Ground state of a quantum tree with six Dirichlet ends

The wires are AB, AD, DF, EH, FG, GI, GJ, HK, KN, AO, EO, FO, JO of length 1; BC, BE, JM, KL, DO, HO of length 3. On each, the Hamiltonian is −d²/dx². At an end marked O, ψ = 0. At the vertices A to N, ψ is continuous and its outgoing slopes add up to zero. Bound the lowest level λ₁.

Bounds are rounded outwards (lower ones down, upper ones up), and the tabulated energies are rounded up. Gaps come from the printed bounds.

The total length is 31, and cutting BC, GI, HK, JM, KL or KN would isolate a part from O, so rearrangement onto an interval with one free end gives λ₁ ≥ π²/3844 ≥ 0.00256.

The torsion function w solves −w″ = 1. Its vertex values, named after the vertices, obey Σ(own − neighbour's)/ℓ = Σℓ/2, summed over a vertex's wires, of lengths ℓ:

6A − 2B − 2D = 3
−6A + 10B − 2C − 2E = 21
−2B + 2C = 9
−6A + 14D − 6F = 15
−2B + 14E − 6H = 15
−2D + 6F − 2G = 3
−2F + 6G − 2I − 2J = 3
−6E + 14H − 6K = 15
−2G + 2I = 1
−6G + 14J − 2M = 15
−6H + 14K − 2L − 6N = 15
−2K + 2L = 9
−2J + 2M = 9
−2K + 2N = 1

So (A, B, C, D, E, F, G, H, I, J, K, L, M, N) = (2160, 3831, 5649, 2043, 2784, 1597, 2142, 4209, 2344, 1879, 6027, 7845, 3697, 6229)/404.

wire | ℓ | w, with x from the first end | maximum | ∫w | ∫w²
AB | 1 | 540/101 + 1873x/404 − x²/2 | 9.483 at B | 7.498 | 57.646
AD | 1 | 540/101 + 85x/404 − x²/2 | 5.369 at x = 85/404 | 5.285 | 27.940
BC | 3 | 3831/404 + 3x − x²/2 | 13.98 at C | 37.448 | 472.851
BE | 3 | 3831/404 + 257x/404 − x²/2 | 9.685 at x = 257/404 | 26.811 | 241.620
DF | 1 | 2043/404 − 61x/101 − x²/2 | 5.057 at D | 4.588 | 21.155
EH | 1 | 696/101 + 1627x/404 − x²/2 | 10.42 at H | 8.738 | 77.391
FG | 1 | 1597/404 + 747x/404 − x²/2 | 5.302 at G | 4.711 | 22.345
GI | 1 | 1071/202 + x − x²/2 | 5.802 at I | 5.635 | 31.779
GJ | 1 | 1071/202 − 61x/404 − x²/2 | 5.302 at G | 5.060 | 25.638
HK | 1 | 4209/404 + 5x − x²/2 | 14.92 at K | 12.752 | 164.293
JM | 3 | 1879/404 + 3x − x²/2 | 9.151 at M | 22.953 | 181.013
KL | 3 | 6027/404 + 3x − x²/2 | 19.42 at L | 53.755 | 968.598
KN | 1 | 6027/404 + x − x²/2 | 15.42 at N | 15.252 | 232.635
AO | 1 | 540/101 − 979x/202 − x²/2 | 5.347 at A | 2.757 | 9.982
DO | 3 | 2043/404 − 75x/404 − x²/2 | 5.057 at D | 9.835 | 38.976
EO | 1 | 696/101 − 1291x/202 − x²/2 | 6.891 at E | 3.529 | 16.412
FO | 1 | 1597/404 − 1395x/404 − x²/2 | 3.953 at F | 2.060 | 5.546
HO | 3 | 4209/404 − 797x/404 − x²/2 | 10.42 at H | 17.877 | 134.008
JO | 1 | 1879/404 − 1677x/404 − x²/2 | 4.651 at J | 2.409 | 7.606

For a positive function, the least value of −w″/w is a lower bound (Barta), so λ₁ ≥ 1/max w ≥ 0.05149. As a trial state, w gives λ₁ ≤ ∫w/∫w² ≈ 248.95/2737.4, at most 0.09095.

Grounding one more vertex (ψ = 0 there) gives a lowest level of at most λ₂. The new torsion function peaks at 75/4 for A, 681/38 for B, 18.80 for C, 19.13 for D, 57/4 for E, 19.30 for F, 19.35 for G, 12.29 for H, 19.38 for I, 19.38 for J, 12.70 for K, 13.29 for L, 19.40 for M and 13.08 for N. With H grounded it has A = 2850/611, B = 9525/1222, C = 7512/611, D = 2871/611, E = 1335/611, F = 4643/1222, G = 3177/611, I = 6965/1222, J = 5621/1222, K = 9/2, L = 9, M = 5560/611, N = 5 and peaks at C, so Barta gives λ₂ ≥ 0.0813.

The energy of w is 248.95/2737.4 ≈ 0.09094, and its variance is 31/2737.4 − 0.09094² ≈ 0.00305. Temple's inequality needs λ₂ above that energy, so 0.0813 is of no use with w. Each further step solves −v″ = w and replaces w by v. The table gives its energy and variance, and Temple's bound both with λ₂ ≥ 0.0813 and with λ₂ ≥ 0.123, which an exact count of levels proves.

step | upper | variance | lower, with 0.0813 | with 0.123 | smaller gap/upper | time so far
1 | 0.09095 | 0.00305 | no bound | no bound | – | <1 ms
2 | 0.07831 | 0.000305 | no bound | 0.07148 | 8.7% | 3 ms
3 | 0.075198 | 8.266×10⁻⁵ | 0.06165 | 0.07346 | 2.3% | 5 ms
4 | 0.074231 | 2.6×10⁻⁵ | 0.07055 | 0.07369 | 0.73% | 8 ms

With the bound on λ₂ at 1.66 times the last energy, this converges slowly. On a wire of length ℓ, a solution of energy k² is fixed by its end values, which allows an exact count. The number of levels below k² is Σ⌊kℓ/π⌋ plus the number of negative Gaussian pivots of the vertex matrix with diagonal Σ cot kℓ and off-diagonals −1/sin kℓ.

Here every kℓ is below π, so only the pivots count.

k | pivots, A to N | count
0.2715 | 10.8, 4.19, 0.492, 6.08, 7.15, 8.45, 9.13, 6.18, 2.07, 5.48, 5.88, 0.622, 0.599, 0.0011 | 0
0.2716 | 10.8, 4.19, 0.492, 6.07, 7.15, 8.45, 9.13, 6.17, 2.07, 5.48, 5.87, 0.621, 0.598, −0.00039 | 1

The count alone gives 0.073712 ≤ λ₁ ≤ 0.073767.